The best order of 4 unequal line charges in a linear harmonic trap

4 classical particles move on the x axis: 1 of kind A (charge q = 1, trap energy 0.5x²), 1 of kind B (charge q = 3, trap energy 0.5x²), 1 of kind C (charge q = 6, trap energy 0.5x²) and 1 of kind D (charge q = 9, trap energy 0.5x²). A pair at distance r adds −qq′ ln r. Find the order in the ground state, and enclose its energy E₀.

Bounds, including the cost of other orders, are rounded outwards (lower ones down, upper ones up), and the closest rival's energy down and its slack up. Percentages come from the printed bounds.

Clusters first. Write each trap energy as kx²/2. The k total 4, so Lagrange's identity bounds the trap energy below by Σ_pairs kk′r²/8, and each pair can be minimized alone.
pair | number | energy | best r | minimum
AB | 1 | (1/8)r² − 3 ln r | 3.464 | −2.2274
AC | 1 | (1/8)r² − 6 ln r | 4.899 | −6.5342
AD | 1 | (1/8)r² − 9 ln r | 6 | −11.6258
BC | 1 | (1/8)r² − 18 ln r | 8.485 | −29.4900
BD | 1 | (1/8)r² − 27 ln r | 10.392 | −49.7088
CD | 1 | (1/8)r² − 54 ln r | 14.697 | −118.1325
So E₀ ≥ −217.72. The sum of a triple's three such pair energies has the minimum (certified as below) BAC −38.250 (×1), BAD −63.491 (×1), CAD −135.137 (×1), CBD −195.840 (×1). Each pair lies in 2 triples, and dividing the total by 2 gives E₀ ≥ −216.36.

In a fixed order each pair energy is convex in x′ − x, so it lies above its tangent at trial positions, a constant force qq′/r. The particles then decouple. With G the net force on one from the others, minimizing kx²/2 − Gx gives E ≥ E_trial − Σ (kx − G)²/(2k) for that whole order. Take CBAD at −7.3, −1.3, 0.8, 7.8. For each later particle, a row gives the distance, the pair energy and the force on that particle.
C₁ | 6, −32.2517, 3 | 8.1, −12.5512, 0.741 | 15.1, −146.5935, 3.576
B₂ | 2.1, −2.2258, 1.429 | 9.1, −59.6234, 2.967
A₃ | 7, −17.5132, 1.286
particle | G | kx | slack
C₁ | −7.317 | −7.3 | 0.00014
B₂ | −1.396 | −1.3 | 0.0046
A₃ | 0.884 | 0.8 | 0.0035
D₄ | 7.829 | 7.8 | 0.00042
The rows' pair energies sum to −191.3964 − 61.8492 − 17.5132, and the trap adds 58.2300. The minimum for CBAD is therefore in [−212.5375, −212.5287].

trial for CBAD | lower | upper | gap/(Σ_pairs qq′)
equal spacing 5 from −7.5, matched to the equilibrium | −217.0 | −208.0 | 7.7%
equilibrium rounded to 0.1 | −212.5375 | −212.5287 | 0.0075%
equilibrium rounded to 0.01 | −212.531974 | −212.531898 | 6.5×10⁻⁵%
equilibrium rounded to 0.001 | −212.53193567 | −212.53193490 | 6.6×10⁻⁷%
Here Σ_pairs qq′ = 117. Measured from the final upper bound, the cluster bounds leave 4.4% and 3.3%.

The closest rival, CABD, taken at −7, −1.5, 0.4, 8.1, has the unbalanced forces −0.1, 0.074, 0.105, −0.08, so it can't go below its energy less its slack, −211.734 − 0.017 = −211.751. Certifying all 12 orders (up to reflection) at their equilibria, in interval arithmetic, took 0.02 s.
rank | order | spacings | E, at least
1 | CBAD | 5.98, 2.16, 6.98 | −212.53193529
2 | CABD | 5.59, 1.90, 7.62 | −211.741
3 | BCAD | 4.12, 3.40, 7.23 | −198.50
4 | BACD | 3.38, 2.29, 8.94 | −193.79
5 | ACBD | 1.42, 4.73, 7.71 | −191.90
6 | BDAC | 4.87, 3.89, 6.01 | −186.03
7 | ABCD | 1.01, 3.80, 8.91 | −185.34
8 | ADBC | 1.80, 5.96, 6.01 | −183.21
9 | BADC | 3.53, 3.04, 8.07 | −181.67
10 | ABDC | 0.98, 4.70, 8.01 | −172.63
11 | ADCB | 1.74, 7.55, 3.93 | −167.26
12 | ACDB | 1.33, 7.23, 4.70 | −163.58
The first equilibrium's energy is at most −212.53193528. So −212.53193529 ≤ E₀ ≤ −212.53193528, and the ground state is CBAD. Any inequivalent order costs at least 0.79 more, about 0.68% of Σ_pairs qq′.